Lower bounds from spin-reflection positivity for an acyclic C₁₀H₁₂ non-Kekulé diradical in the Pariser–Parr–Pople model

The molecule is C₁₀H₁₂, with the SMILES [CH2]C([CH2])=CC(=C)C=CC=C. Its 10 carbons, numbered in that order, have one π orbital each, and the nine bonds are 1–2–3, 4–5–6, 7–8–9–10, 2–4 and 5–7. The Hamiltonian is H = −t Σ hᵢⱼ + U Σ nᵢ↑nᵢ↓ + Σ Vᵢⱼ(nᵢ − 1)(nⱼ − 1), where hᵢⱼ = Σσ (c†ᵢσ cⱼσ + h.c.) hops along a bond. Here t = 2.4 eV and U = 8 eV. The geometry is idealized as flat, with bonds of 1.4 Å and 120° angles; 1–2–4–5, 2–4–5–7, 4–5–7–8, 5–7–8–9 and 7–8–9–10 are trans. The last sum has each pair of atoms once. At r Å apart, Vᵢⱼ is the screened form U/(2√(1 + 0.6117r²)) rounded to 0.01 eV, which at the shortest distances gives 2.70 eV at 1.40 Å, 1.87 eV at 2.42 Å and 1.66 eV at 2.80 Å.

E(M) is the lowest energy of this finite lattice model with 10 π electrons and Sᶻ = M, that is, with total spin at least M. We certify these energies and the spin gap.

Bounds are rounded outwards (lower ones down, upper ones up), unless marked ≈. Differences and percentages come from the printed numbers, and errors marked < are rounded up.

Atoms 1, 3, 4, 6, 7 and 9 form one sublattice, against four in the other, and we start from half the difference, M = 1. Exchange particles and holes for the down spins, with a sign on one sublattice. A state becomes a 210×210 matrix W, indexed by the occupations a of six up electrons and b of six down holes. H acts as L(W) = TW + WT + D∘W, where T is the spinless hopping, ∘ multiplies entries, and D(a, b) = ½Σᵢⱼ Vᵢⱼ(aᵢ − bᵢ)(aⱼ − bⱼ) with Vᵢᵢ = 8 eV. Moving one electron from atom 1 to 2 costs D = 8 − 2.7 = 5.3 eV. The matrix V has no eigenvalue below 4.69 eV, so the cross term −a·Vb is minus a Gram matrix.

Replacing a Hermitian W by |W| can't raise that term and changes no other, so some lowest state has W₀ ⪰ 0 (Lieb). If W ≻ 0 and L(W) ⪰ eW, then E(1) tr(W₀W) = tr(W₀L(W)) ≥ e tr(W₀W). This matrix form of Barta's bound needs only 210×210 factorizations for 44,100 amplitudes. The Hückel levels are ±4.9675, ±4.0054, ±3.1122, ±1.1981 and 0 (twice) eV. W = 1 has L(W) = 2T, so the lowest six give e ≈ 2×(−13.2832) = −26.5664 eV. The best determinant found gives −15.27131 eV and a converged Lanczos vector −16.74994 eV. Errors below are measured from the latter, as shares of the correlation energy between the two, 1.47863 eV.

The matrix exp(−βT) is a projected spin-density-wave state, and multiplying its entries by exp(−gD), a Jastrow factor, keeps it positive (β and g are in 1/eV). With tr W² = 1 and δ = 10⁻⁷ added to the diagonal, the largest e and the Rayleigh quotient bracket E(1) (a dash is below −100):

β | g = 0 | g = 0.02 | g = 0.05 | g = 0.07 | g = 0.1
0.2 | [−18.9, −13.4] | [−19.2, −12.9] | [−19.8, −12.0] | [−20.3, −11.3] | [−20.9, −10.1]
0.4 | [–, −15.3] | [−47, −15.5] | [−18.1, −15.5] | [−18.0, −15.2] | [−18.6, −14.5]
0.5 | [–, −15.2] | [−73, −15.6] | [−21.8, −15.94] | [−17.59, −15.85] | [−18.1, −15.3]
1 | [–, −14.5] | [–, −15.3] | [−43, −16.12] | [−31, −16.36] | [−23.7, −16.33]
2 | [–, −14.2] | [–, −15.1] | [−72, −16.01] | [−56, −16.33] | [−43, −16.41]
5 | [–, −14.2] | [–, −15.0] | [–, −15.95] | [−84, −16.28] | [−69, −16.38]

The best lower bound here, at β = 0.5 and g = 0.07, errs by 57%, and the best upper bound, at β = 2 and g = 0.1, by 23%. The latter state's own lower bound is worse than that of W = 1. Lanczos vectors grown from W = 1 needn't be positive, so δ is tuned for their lower bounds.

steps | least eigenvalue of W | δ | E(1) ≥ | error | E(1) ≤ | error
4 | −0.03 | 0.1 | −19.95 | 216% | −14.119 | 178%
8 | −0.01 | 0.1 | −18.37 | 110% | −16.298 | 31%
12 | −0.009 | 0.1 | −20.47 | 252% | −16.685 | 4.4%
16 | −6×10⁻⁴ | 0.01 | −19.74 | 202% | −16.7457 | 0.29%
24 | −4×10⁻⁵ | 0.001 | −18.24 | 101% | −16.74992 | 0.0014%
32 | −3×10⁻⁶ | 3×10⁻⁵ | −16.89 | 9.5% | −16.74994 | <0.0007%

After 85 Lanczos steps, W's eigenvalues begin 0.890, 0.269, 0.191, 0.166 and 0.129, and one of the 210 is below 10⁻⁷. With δ = 10⁻⁹ it proves −16.74996 ≤ E(1) ≤ −16.74994 eV, in 0.4 s. Other sectors go the same way.

M | size of W | free electrons | E(M) ≥ | E(M) ≤ | E(M) − E(M − 1)
0 | 252 | −26.5664 | −16.7500 | −16.7499 | –
1 | 210 | −26.5664 | −16.7500 | −16.7499 | [−0.0001, 0.0001]
2 | 120 | −24.1702 | −15.3368 | −15.3367 | [1.4131, 1.4133]
3 | 45 | −17.9458 | −11.1433 | −11.1432 | [4.1934, 4.1936]
4 | 10 | −9.9350 | −6.1073 | −6.1072 | [5.0359, 5.0361]
5 | 1 | 0.0000 | 0.0000 | 0.0000 | [6.1072, 6.1073]

So E(1) belongs to a triplet, no state lies more than 0.0001 eV below it, and the lowest state of higher spin is 1.4131 to 1.4133 eV above it, against 2.3962 eV for free electrons.